Lattice gas on the tetragonal hyperhoneycomb net, with V₁, V₁′, V₂, V₂′ and V₂″

The infinite tetragonal hyperhoneycomb net has sites (0,1,−1), (0,0,0), (0,0,2), (1,0,3), repeated with periods (2,0,0), (0,2,0) and (1,1,6), with metric R² = 3x² + 3y² + z². Each site has an occupation n = 0 or 1, and H = Σ V nᵢnⱼ, counting each pair once, with couplings labelled by symmetry class.

class | R² | example | pairs per site
1 | 4 | (0,1,−1) to (0,0,0), Δz = ±1 | 1
1′ | 4 | (0,0,0) to (0,0,2), Δz = ±2 | 1/2
2 | 12 | (0,0,0) to (1,0,3), Δz = ±3 | 2
2′ | 12 | (0,0,0) to (0,2,0), ends share 1 class-1 neighbour | 1
2″ | 12 | (0,0,0) to (2,0,0) | 1

Bound the least energy per site E₀ at each density θ from 0 to 1/2, for (V₁, V₁′, V₂, V₂′, V₂″) = (6, 3, 3, 4, 1), (8, 6, 2, 3, 2) and (5, 2, 1, 1, 2).

With spatial averages θ = ⟨n⟩ and P = ⟨nᵢnⱼ⟩, the energy per site is E = V₁P₁ + (1/2)V₁′P₁′ + 2V₂P₂ + V₂′P₂′ + V₂″P₂″. An inequality that holds in every state of a small cluster can be averaged over all the cluster's symmetry images. That makes it a linear constraint on these moments in any configuration, periodic or not. Below, a, b, c, … are the values on a cluster's sites, in order, and brackets give the classes of their pairs. Coexisting domains of two structures attain the chord between their points (θ, E). Kanamori's method proves a chord to be E₀ by writing E minus the chord as a sum of nonnegative terms.

For (6, 3, 3, 4, 1), E = 6P₁ + (3/2)P₁′ + 6P₂ + 4P₂′ + P₂″. A search of periodic cells suggests these structures, with moments (θ, P₁, P₁′, P₂, P₂′, P₂″):
I: the empty lattice; (0, 0, 0, 0, 0, 0); E = 0
II: particles only where 3x − 3y + 2z ≡ 0, 10 mod 12 (8-site cell, space group C222₁); (1/4, 0, 0, 0, 0, 0); E = 0
III: particles only where x − y ≡ 0 mod 3 (12-site cell, space group Fddd); (1/3, 0, 1/3, 0, 0, 0); E = 1/2
IV: particles only where x + y + z ≡ 0 mod 4 (8-site cell, space group P2₁/c); (1/2, 1/4, 0, 1/4, 0, 0); E = 3

Chord I–II is exact, as E = 6P₁ + (3/2)P₁′ + 6P₂ + 4P₂′ + P₂″ ≥ 0.
On the centred triangle a (0,−1,−1), b (0,1,−1), c (0,0,0), d (0,0,2) [ac, bc in class 1; cd in 1′; ad, bd in 2; ab in 2′], the integer N = a+b+c+d has ⟨N⟩ = 4θ and ⟨N²⟩ = 4θ + 4P₁ + 2P₁′ + 4P₂ + 2P₂′, so (N−1)(N−2) ≥ 0 gives L₁ = 1 − 4θ + 2P₁ + P₁′ + 2P₂ + P₂′ ≥ 0.
Chord II–III is exact, as E − (6θ − 3/2) = (3/2)L₁ + 3P₁ + 3P₂ + (5/2)P₂′ + P₂″ ≥ 0.
On the equilateral triangle a (0,0,0), b (2,0,0), c (1,0,3) [ac, bc in 2; ab in 2″], (a+b+c−1)(a+b+c−2) ≥ 0 gives L₂ = 1 − 3θ + 2P₂ + P₂″ ≥ 0.
On (0,1,−3), (0,0,0), (0,2,0) [ab, ac in 2; bc in 2′], (a+b+c−1)(a+b+c−2) ≥ 0 gives L₃ = 1 − 3θ + 2P₂ + P₂′ ≥ 0.
On (0,1,−1), (0,0,0), (0,2,0) [ab, ac in 1; bc in 2′], (a+b+c−1)(a+b+c−2) ≥ 0 gives L₄ = 1 − 3θ + 2P₁ + P₂′ ≥ 0.
Chord III–IV is exact, as E − (15θ − 9/2) = (3/2)L₁ + L₂ + (1/2)L₃ + (3/2)L₄ + (1/2)P₂′ ≥ 0.

So at chemical potential μ the ground state has θ = 1/4 for 0 < μ < 6 and θ = 1/3 for 6 < μ < 15. A linear program at fixed θ also bounds E₀, starting from the range that the one-site moment leaves each term alone (Fréchet's inequalities). The table gives its bound at the θ of II, III and IV as larger clusters are admitted, and the worst gap there, relative to the 13/8 by which IV beats a random arrangement with the same θ, which has E = 37/8.

θ | 1/4 | 1/3 | 1/2 | gap
each term alone (Fréchet) | 0 | 0 | 0 | 185%
plus L on ≤ 3 sites | 0 | 0 | 5/2 | 31%
plus L on ≤ 4 sites | 0 | 1/2 | 3 | 0

For (8, 6, 2, 3, 2), E = 8P₁ + 3P₁′ + 4P₂ + 3P₂′ + 2P₂″. The candidates are:
I: θ = 0, E = 0
II: θ = 1/4, E = 0
V: particles only where 4x + 2y + z ≡ 0, 5, 6, 7 mod 12 (12-site cell, space group Fdd2); (1/3, 0, 0, 1/6, 0, 0); E = 2/3
VI: particles only where 4x + 2y + 5z ≡ 0, 1, 2, 5, 7, 14, 16, 19 mod 20 (20-site cell, space group I4₁/a); (2/5, 0, 0, 1/5, 1/5, 0); E = 7/5
IV: θ = 1/2, E = 3

Chord I–II is exact, as E = 8P₁ + 3P₁′ + 4P₂ + 3P₂′ + 2P₂″ ≥ 0.
Chord II–V is exact, as E − (8θ − 2) = 2L₁ + 4P₁ + P₁′ + P₂′ + 2P₂″ ≥ 0.
Chord V–VI is exact, as E − (11θ − 3) = 2L₁ + L₄ + 2P₁ + P₁′ + 2P₂″ ≥ 0.
On (0,1,−1), (0,0,0), (0,0,2) [ab in 1; bc in 1′; ac in 2], (a+b+c−1)(a+b+c−2) ≥ 0 gives L₅ = 1 − 3θ + P₁ + P₁′ + P₂ ≥ 0.
Chord VI–IV is exact, as E − (16θ − 5) = L₁ + 2L₄ + 2L₅ + 2P₂″ ≥ 0.
So θ = 1/4 for 0 < μ < 8, θ = 1/3 for 8 < μ < 11 and θ = 2/5 for 11 < μ < 16. At θ = 1/2 the linear program's bound, with Fréchet's inequalities always kept, drops from 3 to 2 without L₄ and 5/2 without L₅. No other single L matters there.

For (5, 2, 1, 1, 2), E = 5P₁ + P₁′ + 2P₂ + P₂′ + 2P₂″. The candidates are:
I: θ = 0, E = 0
II: θ = 1/4, E = 0
VI: θ = 2/5, E = 3/5
VII: particles only at (2,1,−1), (0,0,0), (0,2,0), (0,0,2), (2,0,2), (1,2,3), (3,2,3), (3,0,5), with periods (1,1,6), (4,0,0), (0,4,0) (16-site cell, space group C2/c); (1/2, 0, 1/4, 1/4, 1/2, 0); E = 5/4

Chord I–II is exact, as E = 5P₁ + P₁′ + 2P₂ + P₂′ + 2P₂″ ≥ 0.
Chord II–VI is exact, as E − (4θ − 1) = L₁ + 3P₁ + 2P₂″ ≥ 0.
On a (0,1,−1), b (2,1,−1), c (0,0,0), d (2,0,0), e (0,0,2), f (2,0,2), g (1,0,3), add these lines, whose means follow the arrows:
  −(a + b + c + d + e + f + g) → −7θ
  ac + bd + eg + fg → 4P₁
  ce + df → 2P₁′
  ae + bf + cg + dg → 4P₂
  ab → P₂″
Over 2⁷ states the least sum is −2, so L₆ = 2 − 7θ + 4P₁ + 2P₁′ + 4P₂ + P₂″ ≥ 0.
Chord VI–VII is exact, as E − ((13/2)θ − 2) = L₄ + (1/2)L₆ + P₁ + (3/2)P₂″ ≥ 0.
So θ = 1/4 for 0 < μ < 4 and θ = 2/5 for 4 < μ < 13/2. At θ = 1/2 the linear program's bound drops from 5/4 to 1 without L₄. No other single L matters there.

The searches whose results were kept took 0.1 s, with candidate clusters and inequalities already listed.